First stop band for sound in a laminate of four layers

Longitudinal waves cross an infinite laminate of period 1, obeying −(p u′)′ = λ w u with λ = (2πν)². Its layers have thicknesses d = 0.1, 0.5, 0.3 and 0.1, moduli p = 2, 4, 2 and 20, and densities w = 5, 3, 3 and 3. Bound the frequencies ν₁ and ν₂ at the edges of the first gap.

Bounds are rounded outwards (lower ones down, upper ones up). Percentages come from the printed numbers, and those after “at least” are rounded down.

The edges are the two lowest antiperiodic eigenvalues λⱼ = 1/xⱼ, and by Hadamard's theorem the period's transfer matrix has (2 + tr T)/4 = Π(1 − λxⱼ). A layer with r = d/p, m = wd and φ² = λrm multiplies (u, pu′) by [[cos φ, r sin φ/φ], [−λm sin φ/φ, cos φ]]. The running product T is a power series with exact rational coefficients, shown here cut short and rounded:

through layer | r | m | T₁₁ | T₁₂ | T₂₁ | T₂₂
1 | 0.05 | 0.5 | 1 − 0.0125λ + 2.6042×10⁻⁵λ² | 0.05 − 0.00020833λ | −0.5λ + 0.0020833λ² | 1 − 0.0125λ + 2.6042×10⁻⁵λ²
2 | 0.125 | 1.5 | 1 − 0.16875λ + 0.0048763λ² | 0.175 − 0.010365λ | −2λ + 0.11458λ² | 1 − 0.18125λ + 0.0053190λ²
3 | 0.15 | 0.9 | 1 − 0.53625λ + 0.040964λ² | 0.325 − 0.052740λ | −2.9λ + 0.42171λ² | 1 − 0.40625λ + 0.031185λ²
4 | 0.005 | 0.3 | 1 − 0.5515λ + 0.043478λ² | 0.33 − 0.055016λ | −3.2λ + 0.58483λ² | 1 − 0.5045λ + 0.047336λ²

The full, unrounded product has
(2 + tr T)/4 ≈ 1 − 0.264 λ + 0.02270348 λ² − 0.0007742603 λ³ + 1.407516×10⁻⁵ λ⁴ − 1.585781×10⁻⁷ λ⁵ + …

The xⱼ are the Green's operator's eigenvalues, all positive, and Newton's identities give its traces sₙ = Σ xⱼⁿ:
s₁ = Σr Σm/4 = 0.33×3.2/4 = 0.264
s₂ ≈ 0.264 s₁ − 0.02270348 × 2 ≈ 0.02428904
s₃ ≈ 0.264 s₂ − 0.02270348 s₁ + 0.0007742603 × 3 ≈ 0.002741369
s₄ ≈ 0.264 s₃ − 0.02270348 s₂ + 0.0007742603 s₁ − 1.407516×10⁻⁵ × 4 ≈ 0.0003203798
s₅ ≈ 0.264 s₄ − 0.02270348 s₃ + 0.0007742603 s₂ − 1.407516×10⁻⁵ s₁ + 1.585781×10⁻⁷ × 5 ≈ 3.822474×10⁻⁵

Since x₁ ≤ s₁, ν₁ ≥ 0.309 (Lyapunov, Krein). The ratio sₙ/sₙ₋₁ bounds x₁ from below, being a weighted mean of the xⱼ. Likewise the roots of (s₃ − xs₂)(s₅ − xs₄) = (s₄ − xs₃)² are Ritz values, and bound x₁ and x₂ from below. From these s₂ to s₅, x² − 0.188149x + 0.00804497 ≈ 0, so x₁ ≥ 0.12244 and x₂ ≥ 0.0657. Each leaves less of s₅ for the other: x₁⁵ + x₂⁵ ≤ s₅, with x₂ ≤ x₁, gives x₁ ≤ 0.12991 and x₂ ≤ 0.102. The exact traces confirm all four. Without rounding, in terms of ν = 1/(2π√x), and ending at other traces, against a true gap of about 0.08649 (uncertified, from the roots of 2 + tr T):

last trace | ν₁ | ν₂ | share of the gap proved
1 | ≥ 0.309 | ≥ 0.438 | none
2 | [0.403, 0.525] | ≥ 0.479 | none
3 | [0.425, 0.474] | ≥ 0.481 | 8.09%
4 | [0.435, 0.465] | [0.487, 1.223] | 25.4%
5 | [0.441, 0.455] | [0.499, 0.621] | 50.9%
6 | [0.4462, 0.4484] | [0.522, 0.544] | 85.1%
7 | [0.44703, 0.44725] | [0.5319, 0.5350] | 97.9%
8 | [0.447115, 0.447136] | [0.53337, 0.53379] | 99.7%
9 | [0.4471230, 0.4471249] | [0.533580, 0.533634] | 99.96%

Nine traces take 37 ms and forbid 0.4471249 < ν < 0.533580, a band 18% as wide as its central frequency. By their upper bounds, the two edges supply at least 47% and 33% of s₁, and 74% and 25% of s₃. The travel time is Σ√(rm) ≈ 0.1581 + 0.4330 + 0.3674 + 0.03873, so Bragg's condition gives ν ≈ 0.501, inside the gap.